A particle in a polyiamond of 16 triangles

▲A ▼B ▲C ▼D ▲E ▼F ▲G
▼H ▲I ▼J ▲K ▼L ▲M ▼N
·· ▼O ·· ▼P ·· ·· ··

These equilateral triangles of side 1 are joined along their common edges. Bound the lowest eigenvalue λ₁ of the continuum −∇² with hard walls. How much must be known about the higher levels?

Bounds are rounded outwards (lower ones down, upper ones up), and the tabulated levels μ are rounded down and Ritz values up. Gaps come from the printed bounds.

The area is 4√3, so Faber–Krahn gives λ₁ ≥ 2.622. Along the three lattice directions, chord lengths ℓ are at most (4, 3, 3) in C, J and K; (4, 3, 2) in B, D, E, F, I and L; (4, 2, 2) in A, G, H, M and N. Each chord costs at least π²/ℓ², |∇ψ|² is 2/3 of the three squared derivatives' sum, and no triangle, listed or not, has a smaller Σ1/ℓ² than the first, so λ₁ ≥ (2π²/3)(1/16 + 1/9 + 1/9) ≥ 1.873.

Crouzeix–Raviart functions are linear on each triangle and match only at edge midpoints. Their lowest level μ obeys μu = 16u − 4s, where s sums u over the other edges of an edge's two triangles. By Collatz–Wielandt, the largest s/u for any positive u on the 18 inner edges bounds μ from below:

edge | u | s | s/u ≤
AB | 22 | 20 + 52 = 72 | 3.273
AH | 20 | 22 + 43 = 65 | 3.250
BC | 52 | 22 + 60 + 88 = 170 | 3.270
CD | 60 | 52 + 88 + 55 = 195 | 3.250
CJ | 88 | 52 + 60 + 81 + 95 = 288 | 3.273
DE | 55 | 60 + 45 + 74 = 179 | 3.255
EF | 45 | 55 + 74 + 18 = 147 | 3.267
EL | 74 | 55 + 45 + 86 + 56 = 242 | 3.271
FG | 18 | 45 + 12 = 57 | 3.167
GN | 12 | 18 + 21 = 39 | 3.250
HI | 43 | 20 + 81 + 38 = 139 | 3.233
IJ | 81 | 88 + 43 + 38 + 95 = 264 | 3.260
IO | 38 | 43 + 81 = 124 | 3.264
JK | 95 | 88 + 81 + 86 + 56 = 311 | 3.274
KL | 86 | 74 + 95 + 56 + 56 = 281 | 3.268
KP | 56 | 95 + 86 = 181 | 3.233
LM | 56 | 74 + 86 + 21 = 181 | 3.233
MN | 21 | 12 + 56 = 68 | 3.239

So μ ≥ 16 − 4×311/95 = 276/95, from JK. Liu's bound 1/λ₁ ≤ 1/μ + (0.1893h)² allows for what such functions miss on triangles of side h. With h = 1 it gives λ₁ ≥ 2.631. From above, take a continuous piecewise linear ψ with these values on the lattice with h = 1/2, where dots lie on the wall:

     ·   ·   ·   ·   ·   ·   ·
   ·   7  11  13  13  10   6   ·
 ·   6  14  19  20  17  12   5   ·
   ·   8  13  16  15  11   6   ·
     ·   4   ·   7   ·   ·   ·
       ·   ·   ·   ·
         ·       ·

With Σψ² = 3031 and Σψψ′ = 7069 over neighbouring pairs, λ₁ ≤ 32(9093 − 7069)/(9093 + 7069) ≤ 4.008. On finer meshes, the same two methods give:

h | edges | μ | lower | upper | gap/upper | time
1/2 | 84 | 3.371 | 3.272 | 4.000 | 18% | 10 ms
1/4 | 360 | 3.5189 | 3.491 | 3.731 | 6.4% | 20 ms
1/8 | 1488 | 3.5729 | 3.565 | 3.650 | 2.3% | 40 ms
1/16 | 6048 | 3.593 | 3.591 | 3.623 | 0.88% | 0.3 s (also bounding λ₂ to λ₅)

The finest mesh also proves λ₂ ≥ ρ = 6.03. For a normalized trial state u of energy Λ < ρ and a field σ with div σ = −Λu, let η² = ∫|σ − ∇u|². Lehmann–Goerisch gives 1/λ₁ ≤ 1/Λ + ρη²/(Λ²(ρ − Λ)).

degree | triangles | η² | lower | upper Λ | gap/upper | time
2 | 64 | 0.052 | 3.51 | 3.645 | 3.7% | 10 ms
4 | 64 | 0.0128 | 3.583 | 3.615 | 0.89% | 20 ms
2 | 120, graded | 0.0091 | 3.592 | 3.6152 | 0.64% | 20 ms
4 | 176, graded | 6.1×10⁻⁵ | 3.60686 | 3.60702 | 0.0044% | 40 ms

Keep degree 4 without grading, whose lowest Ritz values are 3.615, 6.052, 9.626 and 11.82. With n states, ρ must bound level n + 1 and exceed the n-th of these.

n | source of ρ | ρ | λ₁ ≥ | gap/3.615
1 | two equal discs (Krahn–Szegő) | 5.24 | 3.574 | 1.1%
1 | h = 1/2 | 5.52 | 3.578 | 1.0%
1 | h = 1/4 | 5.89 | 3.582 | 0.91%
1 | h = 1/16 | 6.03 | 3.583 | 0.89%
2 | h = 1/16 | 9.60 | 3.594 | 0.58%
4 | h = 1/16 | 14.8 | 3.597 | 0.50%